A one-dimensional mixture of three Bose gases with contact repulsion

Spinless particles fill an infinite line, with ħ = 1, total density 1 and pair potentials λc δ(x − x′). We bound the ground-state energy per particle, E, at λ = 0.02, 0.1, 1 and 10.

Species | Density | Mass | c with A | c with B | c with C
A (boson) | 0.6 | 1 | 3 | 3 | 1
B (boson) | 0.1 | 1 | 3 | 8 | 4
C (boson) | 0.3 | 1.25 | 1 | 4 | 4

Bounds on E and e(γ) are rounded outwards (lower ones down, upper ones up). Gaps come from the printed numbers.

A Lieb–Liniger gas of density n, inverse mass μ and coupling g has the energy density μn³e(γ)/2, with γ = g/(μn). Here e rises from γ at weak coupling to π²/3, and is enclosed from its integral equation, at the unrounded γ. The lowest state of any symmetry is bosonic, so this is a lower bound for any set of species that share μ and g. Split H into such pieces, where the μ's of those that hold a species add to at most its 1/mass, and the g's of those that hold a pair to at most its λc. The pieces' energies add to a lower bound.

λ | Piece | n | μ | g | γ | e(γ) ≥ | Energy
0.02 | ABC | 1 | 0.28 | 0.02 | 0.0714 | 0.06365 | 0.008911
0.02 | AB | 0.7 | 0.4 | 0.04 | 0.143 | 0.1212 | 0.008314
0.02 | BC | 0.4 | 0.313 | 0.06 | 0.479 | 0.3531 | 0.003537
0.02 | B | 0.1 | 0.007 | 0.04 | 57.1 | 3.071 | 0.000011
So E ≥ 0.02077.
0.1 | ABC | 1 | 0.32 | 0.1 | 0.313 | 0.2446 | 0.03914
0.1 | AB | 0.7 | 0.4 | 0.18 | 0.643 | 0.4505 | 0.03090
0.1 | BC | 0.4 | 0.275 | 0.26 | 2.36 | 1.169 | 0.01029
0.1 | A | 0.6 | 0.28 | 0.02 | 0.119 | 0.1025 | 0.00310
0.1 | B | 0.1 | 0.005 | 0.26 | 520 | 3.264 | 0.00001
0.1 | C | 0.3 | 0.205 | 0.04 | 0.650 | 0.4548 | 0.00126
So E ≥ 0.0847. Unused coupling: AB 0.02, BC 0.04.
1 | ABC | 1 | 0.46 | 1 | 2.17 | 1.109 | 0.2551
1 | AB | 0.7 | 0.54 | 2 | 5.29 | 1.815 | 0.1681
1 | C | 0.3 | 0.34 | 3 | 29.4 | 2.886 | 0.0132
So E ≥ 0.436. Unused coupling: BB 5, BC 3.
10 | ABC | 1 | 0.8 | 10 | 12.5 | 2.461 | 0.9844
10 | AB | 0.7 | 0.2 | 20 | 143 | 3.199 | 0.1097
So E ≥ 1.094. Unused coupling: BB 50, BC 30, CC 30.

From above, a group of species shares one Lieb–Liniger wavefunction, with μ averaged over its particles and g over its pairs. Groups that overlap are independent, and add the mean field λc n n′ for each two of their species. Separate domains divide the line; n is then the density inside one, and its energy is weighted by its share.

λ | Group | Domain (share) | n | μ | g | γ | e(γ) ≤ | Energy
0.02 | A | 1 (1) | 0.6 | 1 | 0.06 | 0.100 | 0.08724 | 0.009422
0.02 | BC | 1 (1) | 0.4 | 0.85 | 0.085 | 0.250 | 0.2010 | 0.005467
Mean field adds 0.007200, so E ≤ 0.02209.
0.1 | A | 1 (1) | 0.6 | 1 | 0.3 | 0.500 | 0.3660 | 0.03953
0.1 | BC | 1 (1) | 0.4 | 0.85 | 0.425 | 1.25 | 0.7559 | 0.02056
Mean field adds 0.03600, so E ≤ 0.0961.
1 | A | 1 (0.86) | 30/43 | 1 | 3 | 4.30 | 1.645 | 0.2402
1 | C | 1 (0.86) | 15/43 | 0.8 | 4 | 14.3 | 2.546 | 0.0372
1 | B | 2 (0.14) | 5/7 | 1 | 8 | 11.2 | 2.390 | 0.0610
Mean field adds 0.2093, so E ≤ 0.548.
10 | AC | 1 (0.89) | 90/89 | 14/15 | 200/9 | 23.5 | 2.7984 | 1.2019
10 | B | 2 (0.11) | 10/11 | 1 | 80 | 88.0 | 3.1454 | 0.1300
So E ≤ 1.332.

Method | λ = 0.02 | λ = 0.1 | λ = 1 | λ = 10
E ≥, pieces of one species (0.02 s per λ) | 0.01266 | 0.0506 | 0.221 | 0.364
E ≥, pieces of up to two species (0.04 s) | 0.01958 | 0.0811 | 0.400 | 0.847
E ≥, pieces of up to three species (0.06 s) | 0.02077 | 0.0847 | 0.436 | 1.094
E ≤, all independent | 0.02227 | 0.0987 | 0.702 | 5.165
E ≤, one group | 0.02247 | 0.0991 | 0.589 | 1.338
E ≤, all apart | 0.03251 | 0.1382 | 0.718 | 1.388
E ≤, best grouping | 0.02209 | 0.0961 | 0.548 | 1.332
best gap/upper bound | 6.0% | 12% | 20% | 18%